A particle in a wavy disc with the harmonics 4 and 6

A hard wall follows (1.5ρ cos t, ρ sin t), with ρ = 1 + 0.05 cos 4t + 0.02 cos 6t. Bound the lowest eigenvalue λ of the continuum −∇² inside.

Bounds, including those on the sums u and v, are rounded outwards (lower ones down, upper ones up). Percentages come from the printed bounds.

The area is 1.502175π, so Faber–Krahn gives λ ≥ 3.849. In polar coordinates, these two sums solve −∇²ψ = k²ψ exactly, for k = 2.03 and 2.06:

u = J₀(2.03r) + 0.48 J₂(2.03r) cos 2θ + 0.43 J₄(2.03r) cos 4θ + 5.7 J₆(2.03r) cos 6θ
v = J₀(2.06r) + 0.43 J₂(2.06r) cos 2θ + 0.29 J₄(2.06r) cos 4θ + 4.5 J₆(2.06r) cos 6θ

Along the part of the wall that symmetry doesn't repeat, with each term rounded to four decimals and left out if that gives zero:

t | r, θ | u on the wall | v on the wall
0° | 1.605, 0.0° | −0.3347 + 0.2307 + 0.0723 + 0.1003 = 0.0686 | −0.3457 + 0.2054 + 0.0508 + 0.0855 = −0.0040
7.5° | 1.579, 5.0° | −0.3214 + 0.2285 + 0.0648 + 0.0796 = 0.0515 | −0.3332 + 0.2037 + 0.0456 + 0.0679 = −0.0160
15° | 1.509, 10.1° | −0.2805 + 0.2191 + 0.0459 + 0.0354 = 0.0199 | −0.2944 + 0.1961 + 0.0323 + 0.0302 = −0.0358
22.5° | 1.417, 15.4° | −0.2157 + 0.1987 + 0.0236 − 0.0024 = 0.0042 | −0.2317 + 0.1786 + 0.0167 − 0.0020 = −0.0384
30° | 1.329, 21.1° | −0.1418 + 0.1672 + 0.0041 − 0.0217 = 0.0078 | −0.1592 + 0.1509 + 0.0029 − 0.0186 = −0.0240
37.5° | 1.260, 27.1° | −0.0766 + 0.1275 − 0.0108 − 0.0261 = 0.0140 | −0.0946 + 0.1154 − 0.0076 − 0.0223 = −0.0091
45° | 1.211, 33.7° | −0.0275 + 0.0812 − 0.0211 − 0.0203 = 0.0123 | −0.0457 + 0.0736 − 0.0150 − 0.0174 = −0.0045
52.5° | 1.174, 41.0° | 0.0109 + 0.0287 − 0.0260 − 0.0075 = 0.0061 | −0.0074 + 0.0261 − 0.0184 − 0.0065 = −0.0062
60° | 1.140, 49.1° | 0.0480 − 0.0286 − 0.0234 + 0.0065 = 0.0025 | 0.0297 − 0.0259 − 0.0166 + 0.0056 = −0.0072
67.5° | 1.103, 58.1° | 0.0887 − 0.0856 − 0.0132 + 0.0128 = 0.0027 | 0.0706 − 0.0779 − 0.0094 + 0.0109 = −0.0058
75° | 1.067, 68.1° | 0.1293 − 0.1345 + 0.0008 + 0.0071 = 0.0027 | 0.1114 − 0.1225 + 0.0006 + 0.0061 = −0.0044
82.5° | 1.040, 78.8° | 0.1602 − 0.1674 + 0.0126 − 0.0036 = 0.0018 | 0.1425 − 0.1525 + 0.0090 − 0.0031 = −0.0041
90° | 1.030, 90.0° | 0.1718 − 0.1789 + 0.0171 − 0.0088 = 0.0012 | 0.1542 − 0.1631 + 0.0122 − 0.0076 = −0.0043

A fine grid with a bound on the second derivative proves u ≥ 0.0011 and v ≤ −0.0040 on the whole wall. As v(0) = 1, a nodal domain of v lies inside, so λ ≤ 2.06² = 4.2436. If u were negative somewhere inside, that nodal domain would have the level 2.03², and so by Faber–Krahn an area of at least 1.403π. For r ≤ 0.35, |Jₘ(x)| ≤ (x/2)ᵐ/m! gives u ≥ J₀(0.7105) − 0.031 > 0. The remaining area 1.379675π is too small. So u is positive, and by Barta λ ≥ 2.03² = 4.1209. Linear programs for the coefficients, which must leave a margin for the gaps in the grid, give:

highest order | lower | upper | gap/upper | time
0 | 2.24 | 5.46 | 59% | 0.1 s
2 | 3.79 | 4.37 | 13% | 0.2 s
4 | 4.02 | 4.31 | 6.7% | 0.2 s
8 | 4.142 | 4.204 | 1.5% | 0.4 s
14 | 4.1692 | 4.1762 | 0.17% | 0.5 s
22 | 4.1715 | 4.1740 | 0.060% | 0.7 s
34 | 4.1719 | 4.1736 | 0.041% | 1.1 s

The best lower bound, 4.1719, beats Faber–Krahn by 8.4%.